Entropy of the four-colouring problem on the bilayer kagome lattice

The infinite bilayer kagome lattice has sites A to F in each cell (x,y). The bonds are A–B, A–C, A–C(−1,0), A–E, A–E(0,−1), B–D, B–D(−1,0), B–F, B–F(0,−1), C–D, C–E, C–E(1,−1), D–F, D–F(1,−1), E–F and their translates, where a bare letter means cell 0. Each site has one of the colours a, b, c, d, and δᵢⱼ is 1 for equal colours and 0 otherwise. The Boltzmann weight has a factor (1 − δᵢⱼ) for each bond. Z sums these weights on a box of N sites with free boundaries. Bound p = lim (ln Z)/N, the entropy per site.

Bounds are rounded outwards (lower ones down, upper ones up). Gaps and percentages come from the printed numbers.

Give the states a, b, c, d independent probabilities (0, 1, 0, 0) on A and F; (1/2, 0, 1/2, 0) on B and C; (0, 0, 0, 1) on D and E, which breaks no exclusion. No state has an entropy above p, so p ≥ 0.2310.

Order the sites by y, then x, then letter, and write the weight as a product of one factor W per site, which depends on that site and on a few earlier ones, its shield. Summing over the last site turns its W into a number R(shield), and so on backwards, so each site multiplies Z by between min R and max R. Moving a positive factor from some sites in one W to their translates in another leaves p unchanged, and can make R more even. Each site is numbered 0, and its shield 1, 2, … is the first k of its list, but always includes those before the semicolon, with which it interacts.
A: C(−1,0), E(0,−1); E(1,−1), D(−1,0), F(0,−1), F(1,−1), E(−1,0), E(2,−1)
B: A, D(−1,0), F(0,−1); F(1,−1), E(1,−1), F(−1,0), F(2,−1), E(−1,0)
C: A, E(1,−1); B, F(1,−1), E(2,−1), F(2,−1), E(−1,0), F(−1,0)
D: C, B, F(1,−1); F(2,−1), A, E(1,−1), E(2,−1), F(−1,0)
E: C, A; D, B, E(−1,0), F(−1,0), E(2,−1), E(−2,0)
F: E, D, B; F(−1,0), E(−1,0), F(2,−1), F(−2,0), F(1,−1)
Shield states are listed up to permuting the colours. States that break an exclusion within the shield cannot occur, and are left out.

With nothing moved, only the sites that interact with site 0 matter.
A: With the exclusion already obeyed on 1–2, W = (1 − δ₀₁)(1 − δ₀₂), and R = 2 always.
B: With the exclusion already obeyed on 2–3, W = (1 − δ₀₁)(1 − δ₀₂)(1 − δ₀₃), so R(aab) = R(aba) = 2, R(abc) = 1.
C: W = (1 − δ₀₁)(1 − δ₀₂), so R(aa) = 3, R(ab) = 2.
D: W = (1 − δ₀₁)(1 − δ₀₂)(1 − δ₀₃), so R(aaa) = 3, R(aab) = R(aba) = R(abb) = 2, R(abc) = 1.
E: With the exclusion already obeyed on 1–2, W = (1 − δ₀₁)(1 − δ₀₂), and R = 2 always.
F: With the exclusion already obeyed on 2–3, W = (1 − δ₀₁)(1 − δ₀₂)(1 − δ₀₃), so R(aab) = R(aba) = 2, R(abc) = 1.
Hence 2 × 1 × 2 × 1 × 2 × 1 ≤ e^(6p) ≤ 2 × 2 × 3 × 3 × 2 × 2, and 0.346 ≤ p ≤ 0.829.

At k = 3, move factors from 1,2 of D to 0,3 of C.
A: With the exclusion already obeyed on 1–2, W = (1 − δ₀₁)(1 − δ₀₂), and R = 2 always.
B: With the exclusion already obeyed on 2–3, W = (1 − δ₀₁)(1 − δ₀₂)(1 − δ₀₃), so R(aab) = R(aba) = 2, R(abc) = 1.
C: With the exclusion already obeyed on 1–3, W = (1 − δ₀₁)(1 − δ₀₂) · (3/2)^δ₀₃, so R(aab) = 3/2 + 2 = 7/2, R(abb) = 2, R(abc) = 3/2 + 1 = 5/2.
D: W = (1 − δ₀₁)(1 − δ₀₂)(1 − δ₀₃) · (2/3)^δ₁₂, so R(aaa) = R(aba) = R(abb) = 3×2/3 = 2, R(aab) = 2×2/3 = 4/3, R(abc) = 1.
E: With the exclusion already obeyed on 1–2 and 1–3, W = (1 − δ₀₁)(1 − δ₀₂), and R = 2 always.
F: With the exclusion already obeyed on 2–3, W = (1 − δ₀₁)(1 − δ₀₂)(1 − δ₀₃), so R(aab) = R(aba) = 2, R(abc) = 1.
Hence 2 × 1 × 2 × 1 × 2 × 1 ≤ e^(6p) ≤ 2 × 2 × 7/2 × 2 × 2 × 2, and 0.346 ≤ p ≤ 0.787.

At k = 4, move factors from 1,2 of C to 0,3 of A; 1,2 of D to 0,3 of C; 1,4 of E to 0,3 of C; 1,2 of F to 0,3 of E and 1,3 of F to 0,4 of E.
A: With the exclusion already obeyed on 1–2 and 1–4, W = (1 − δ₀₁)(1 − δ₀₂) · (3/2)^δ₀₃, so R(abcb) = R(abcc) = R(abcd) = 3/2 + 1 = 5/2, and otherwise R = 2.
B: With the exclusion already obeyed on 2–3, W = (1 − δ₀₁)(1 − δ₀₂)(1 − δ₀₃), so R(abca) = R(abcb) = R(abcc) = R(abcd) = 1, and otherwise R = 2.
C: With the exclusion already obeyed on 1–3 and 2–4, W = (1 − δ₀₁)(1 − δ₀₂) · (2/3)^δ₁₂, and R = 3×2/3 = 2 always.
D: W = (1 − δ₀₁)(1 − δ₀₂)(1 − δ₀₃) · (2/3)^δ₁₂, so R(aaba) = R(aabb) = R(aabc) = 2×2/3 = 4/3, R(abca) = R(abcb) = R(abcc) = R(abcd) = 1, and otherwise R = 2.
E: With the exclusion already obeyed on 1–2, 1–3, 2–4 and 3–4, W = (1 − δ₀₁)(1 − δ₀₂) · (3/2)^δ₁₄ · 2^(δ₀₃ + δ₀₄), so R(abba) = R(abbc) = 2×3/2 = 3, R(abca) = 3 + 3/2 = 9/2, R(abcd) = 2×2 = 4.
F: With the exclusion already obeyed on 2–3, W = (1 − δ₀₁)(1 − δ₀₂)(1 − δ₀₃) · (1/2)^(δ₁₂ + δ₁₃), and R = 2×1/2 = 1 always.
Hence 2 × 1 × 2 × 1 × 3 × 1 ≤ e^(6p) ≤ 5/2 × 2 × 2 × 2 × 9/2 × 1, and 0.414 ≤ p ≤ 0.750.

Next, arbitrary moved factors are optimized for each side separately, the lower one by a local search. The upper bound is then the Markov entropy decomposition, which replaces the entropy per site by that of a site given its shield. Gaps are relative to Δ ≈ 0.615, the midpoint of the best bounds.
k | shield states | p ≥ | p ≤ | gap/Δ | time
2 | 15 | 0.406 | 0.829 | 69% | 0.2 s
3 | 19 | 0.417 | 0.761 | 56% | 0.2 s
4 | 53 | 0.471 | 0.721 | 41% | 0.4 s
5 | 134 | 0.557 | 0.672 | 19% | 0.9 s
6 | 389 | 0.590 | 0.644 | 8.8% | 11 s
7 | 1,436 | 0.593 | 0.638 | 7.3% | 0.7 s
8 | 4,728 | 0.597 | 0.633 | 5.9% | 7 s

The Bethe approximation, 0.6671, lies 5.5% of Δ above the best upper bound. At k = 6, the upper bound is 0.829 with nothing moved, no better with one-site factors, 0.670 with pairs, 0.659 with triples and 0.644 with four-site factors, as with all factors.